BH₃⁷⁺ as a chain with a short middle bond: a lower bound from the local energy, built term by term

An electron moves around these fixed nuclei, with positions (x, y, z) in bohr:
  1: charge 5 at (0, 0, −0.028)
  2: charge 1 at (0, 0, 0.622)
  3: charge 1 at (0, 0, 1.122)
  4: charge 1 at (0, 0, 1.772)
E is the ground-state energy. In atomic units, without the constant repulsion between the nuclei, H = −∇²/2 + V, where V is the sum over the nuclei of −(charge)/(distance from the nucleus). Write Δ for ∇².
A variational calculation with many Gaussians gives E ≈ −15.502 (computed). The task is to prove a lower bound without a basis set.

Terms that are alike share a coefficient, and are written as sums:
  Σ_A is over nucleus 1
  Σ_B is over nucleus 2
  Σ_C is over nucleus 3
  Σ_D is over nucleus 4
  Σ_K is over the pair (2, 3), 0.50 apart
  Σ_L is over the pair (1, 2), 0.65 apart
  Σ_M is over the pair (3, 4), 0.65 apart
Inside a sum, a is the electron's distance from the first nucleus and b from the second. So |∇a| = 1 and Δa = 2/a, and c = ∇a·∇b is the cosine of the angle between the directions to the two nuclei. Also r² = x² + y² + z².

The local energy of φ = exp(−S) is
  W = Hφ/φ = V + ΔS/2 − |∇S|²/2.
For any state ψ, integration by parts gives ⟨ψ|H − W|ψ⟩ = ∫|∇ψ − ψ∇φ/φ|²/2 ≥ 0, so E ≥ inf W (Barta's inequality). Here S must be finite inside the region. It may have cusps, but no kink across a surface, which would add a delta function to W. W is concave in the coefficients of S, so optimizing them is a convex problem with one constraint for each configuration, and only a few constraints are active. Adding a multiple of f to S changes W at the rate Δf/2 − ∇S·∇f. It can raise the best bound by at most its coefficient times the sum of these rates, weighted by the active constraints' Lagrange multipliers. Limits are for ε → 0⁺. Where W diverges, the constraint is that its leading coefficient is not negative, and the rates are those of that coefficient. The rates use the printed coefficients. Multipliers and optimized values are only computed. The multipliers add up to 1, apart from those where W diverges, and negligible ones are left out. “Proved” means that W ≥ the bound was verified for all configurations by interval arithmetic on boxes, with 1/r as a coordinate far away, and with each pole bounded through its coefficient. Proved bounds are rounded down, and the gaps and their percentages come from the bounds and E as printed.

Start with S = α Σ_A(a) + β Σ_B(a) + γ Σ_C(a) + δ Σ_D(a), a product of orbitals on all the nuclei. W's poles at the nuclei must not be negative, so α ≥ 5, β ≥ 1, γ ≥ 1 and δ ≥ 1. But far away all the ∇a are parallel, so |∇S|² tends to at least 64, and the best bound is only −32. S needs each cusp only near its own nucleus.

Each new term comes from a scan of simple ones, with additive constants sized from the variational calculation. Every candidate in turn is added, with all the coefficients roughly optimized, and one is picked by how close its bound comes to the computed E, with a penalty for a long formula. The other candidates shown are sampled afterwards, favouring those that gain, but leaving out any that beat it or nearly tie. Pairs of the candidates shown are tried too, though some may be skipped. A pair is kept only if it looks clearly better than those tried that include the term picked and have no tiny coefficient. The search also tries dropping a term that it added earlier, or changing any additive constant in it. These tries are reported only when they are adopted.

Round 1. About 330 candidates are tried for a term ηf, including these:
  f = Σ_A(a²/(0.3 + a)), Δf = Σ_A(6/(0.3 + a) − 6a/(0.3 + a)² + 2a²/(0.3 + a)³).
  f = ln(30 Σ_A(exp(−2.5a)) + Σ_B(exp(−2.5a)) + Σ_C(exp(−2.5a)) + Σ_D(exp(−2.5a))).
  f = Σ_M(1/(0.2 + ab)), Δf = Σ_M(−2a/(b(0.2 + ab)²) − 2b/(a(0.2 + ab)²) − 2c/(0.2 + ab)² + 2a²/(0.2 + ab)³ + 2b²/(0.2 + ab)³ + 4abc/(0.2 + ab)³).
  f = Σ_L(1/(a² + b²)), Δf = Σ_L(−12/(a² + b²)² + 8a²/(a² + b²)³ + 8b²/(a² + b²)³ + 16abc/(a² + b²)³).
  f = ln(Σ_A(exp(−5a)) + Σ_B(exp(−5a)) + 0.7 Σ_C(exp(−5a)) + Σ_D(exp(−5a))).
  f = Σ_A(a²/(1 + a)), Δf = Σ_A(6/(1 + a) − 6a/(1 + a)² + 2a²/(1 + a)³).
With all the coefficients optimized again:
  f | best η | bound
  Σ_A(a²/(0.3 + a)) | no gain (meaning under about 1% of what is left to gain)
  ln(30 Σ_A(exp(−2.5a)) + Σ_B(exp(−2.5a)) + Σ_C(exp(−2.5a)) + Σ_D(exp(−2.5a))) | −3.6 | −15.66
  Σ_M(1/(0.2 + ab)) | −0.40 | −23.90
  Σ_L(1/(a² + b²)) | no gain
  ln(Σ_A(exp(−5a)) + Σ_B(exp(−5a)) + 0.7 Σ_C(exp(−5a)) + Σ_D(exp(−5a))) | −0.25 | −15.91
  Σ_A(a²/(1 + a)) | no gain
Keep ln(30 Σ_A(exp(−2.5a)) + Σ_B(exp(−2.5a)) + Σ_C(exp(−2.5a)) + Σ_D(exp(−2.5a))), so that S = α Σ_A(a) + β Σ_B(a) + γ Σ_C(a) + δ Σ_D(a) + η ln(30 Σ_A(exp(−2.5a)) + Σ_B(exp(−2.5a)) + Σ_C(exp(−2.5a)) + Σ_D(exp(−2.5a))).
With η = −3.7, δ = −0.6, γ = 0.9, β = −0.215 and α = −4.14, E ≥ −15.664 is proved, which leaves a gap of 0.16 to the computed E.
At the optimum, the active constraints are:
  (1) (0.31, 0, 0.12), 0.34 from nucleus 1: multiplier 0.63
  (2) (0, 0, −0.13), 0.10 from nucleus 1: multiplier 0.29
  (3) (0, 0, 0.32), 0.30 from nucleus 2: multiplier 0.08

Round 2. About 330 candidates are tried for a term ζf, including these:
  f = Σ_D(a²/(1 + a)), Δf = Σ_D(6/(1 + a) − 6a/(1 + a)² + 2a²/(1 + a)³).
  f = Σ_K(1/(a + b)), Δf = Σ_K(−2/(a(a + b)²) − 2/(b(a + b)²) + 4(1 + c)/(a + b)³).
  f = Σ_L(a/(1 + b)), Δf = Σ_L(2/(a(1 + b)) − 2a/(b(1 + b)²) − 2c/(1 + b)² + 2a/(1 + b)³).
One more from the sample is left out, because its weighted sum of rates is unreliable.
With all the coefficients optimized again:
  f | rates at (1), (2), (3) | weighted sum | best ζ | bound
  Σ_D(a²/(1 + a)) | 1.38, −4.07, 4.09 | 0.016 | 3.1 | −15.636
  Σ_K(1/(a + b)) | 0.076, 2.6, −7.6 | 0.19 | 0.17 | −15.627
  Σ_L(a/(1 + b)) | −1.3, 2.5, −1.8 | −0.24 | −0.55 | −15.551
Keep Σ_L(a/(1 + b)), so that S = α Σ_A(a) + β Σ_B(a) + γ Σ_C(a) + δ Σ_D(a) + η ln(30 Σ_A(exp(−2.5a)) + Σ_B(exp(−2.5a)) + Σ_C(exp(−2.5a)) + Σ_D(exp(−2.5a))) + ζ Σ_L(a/(1 + b)).
With ζ = −0.55, η = −2.6, δ = 0.3, γ = −0.33, β = 0.1204 and α = −1.098, E ≥ −15.552 is proved, which leaves a gap of 0.050.
At the optimum, the active constraints are:
  (1) (0.001, 0, −0.184), 0.16 from nucleus 1: multiplier 0.41
  (2) (0.51, 0, 0.34), 0.58 from nucleus 2: multiplier 0.3
  (3) (0.03, 0, 0.13), 0.16 from nucleus 1: multiplier 0.29

Round 3. About 330 candidates are tried for a term κf, including these:
  f = Σ_M(1/(a² + b²)), Δf = Σ_M(−12/(a² + b²)² + 8a²/(a² + b²)³ + 8b²/(a² + b²)³ + 16abc/(a² + b²)³).
  f = z²/(0.05 + r²), Δf = 2/(0.05 + r²) − 14z²/(0.05 + r²)² + 8r²z²/(0.05 + r²)³.
  f = Σ_M((a − b)³), Δf = Σ_M(−6a²/b + 30a + 6b²/a − 30b − 12ac + 12bc).
One more from the sample is left out, because its weighted sum of rates is unreliable.
With all the coefficients optimized again:
  f | rates at (1), (2), (3) | weighted sum | best κ | bound
  Σ_M(1/(a² + b²)) | 1.2, −0.058, −1.7 | −0.018 | −0.21 | −15.550
  z²/(0.05 + r²) | −28, 0.080, −20 | −17 | −0.0019 | −15.527
  Σ_M((a − b)³) | 0.32, −0.85, 0.49 | 0.018 | 1.3 | −15.537
Keep z²/(0.05 + r²), so that S = α Σ_A(a) + β Σ_B(a) + γ Σ_C(a) + δ Σ_D(a) + η ln(30 Σ_A(exp(−2.5a)) + Σ_B(exp(−2.5a)) + Σ_C(exp(−2.5a)) + Σ_D(exp(−2.5a))) + ζ Σ_L(a/(1 + b)) + κz²/(0.05 + r²).
With κ = −0.002, ζ = −0.54, η = −2.2, δ = 0.25, γ = −0.207, β = 0.0573 and α = −0.112, E ≥ −15.528 is proved, which leaves a gap of 0.026.
At the optimum, the active constraints are:
  (1) (0.142, 0, −0.068), 0.15 from nucleus 1: multiplier 0.58
  (2) (0.12, 0, 0.2), 0.26 from nucleus 1: multiplier 0.2
  (3) (0.42, 0, 0.46), 0.45 from nucleus 2: multiplier 0.12
  (4) (1.5, 0, 0.13), 1.5 from nucleus 1: multiplier 0.06
  (5) (0, 0, −0.42), 0.39 from nucleus 1: multiplier 0.04

Round 4. About 330 candidates are tried for a term νf, including these:
  f = Σ_L(ln(a + b)), Δf = Σ_L(2/(a(a + b)) + 2/(b(a + b)) − 2(1 + c)/(a + b)²).
  f = Σ_L((a − b)²/(a + b)²), Δf = Σ_L(4(a − b)/(a(a + b)²) − 4(a − b)/(b(a + b)²) + 4(1 − c)/(a + b)² − 4(a − b)²/(a(a + b)³) − 4(a − b)²/(b(a + b)³) + 12(1 + c)(a − b)²/(a + b)⁴).
  f = Σ_L(a/(a + b)), Δf = Σ_L(2/(a(a + b)) − 2(2 + c)/(a + b)² − 2a/(b(a + b)²) + 4a(1 + c)/(a + b)³).
  f = Σ_A(a²/(0.3 + a)).
With all the coefficients optimized again:
  f | rates at (1), (2), (3), (4), (5) | weighted sum | best ν | bound
  Σ_L(ln(a + b)) | −1.3, 6.2, −3.9, −3.1, −5.9 | −0.40 | −0.022 | −15.5234
  Σ_L((a − b)²/(a + b)²) | 1.8, 11, 0.47, 0.027, 2.2 | 3.4 | 0.0028 | −15.5204
  Σ_L(a/(a + b)) | 0.55, −3.7, −1.0, −0.089, −1.0 | −0.59 | −0.024 | −15.5174
  Σ_A(a²/(0.3 + a)) | 1.9, 0.0020, −2.7, −4.5, −1.9 | 0.43 | 0.017 | −15.5222
Keep Σ_L(a/(a + b)), so that S = α Σ_A(a) + β Σ_B(a) + γ Σ_C(a) + δ Σ_D(a) + η ln(30 Σ_A(exp(−2.5a)) + Σ_B(exp(−2.5a)) + Σ_C(exp(−2.5a)) + Σ_D(exp(−2.5a))) + ζ Σ_L(a/(1 + b)) + κz²/(0.05 + r²) + ν Σ_L(a/(a + b)).
With ν = −0.024, κ = −0.0023, ζ = −0.46, η = −2.29, δ = 0.17, γ = −0.064, β = −0.0099 and α = −0.359, E ≥ −15.5182 is proved, which leaves a gap of 0.016.

In all, S = −0.359 Σ_A(a) − 0.0099 Σ_B(a) − 0.064 Σ_C(a) + 0.17 Σ_D(a) − 2.29 ln(30 Σ_A(exp(−2.5a)) + Σ_B(exp(−2.5a)) + Σ_C(exp(−2.5a)) + Σ_D(exp(−2.5a))) − 0.46 Σ_L(a/(1 + b)) − 0.0023z²/(0.05 + r²) − 0.024 Σ_L(a/(a + b))
gives E ≥ −15.5182. The gap is 0.10% of the binding energy, −E.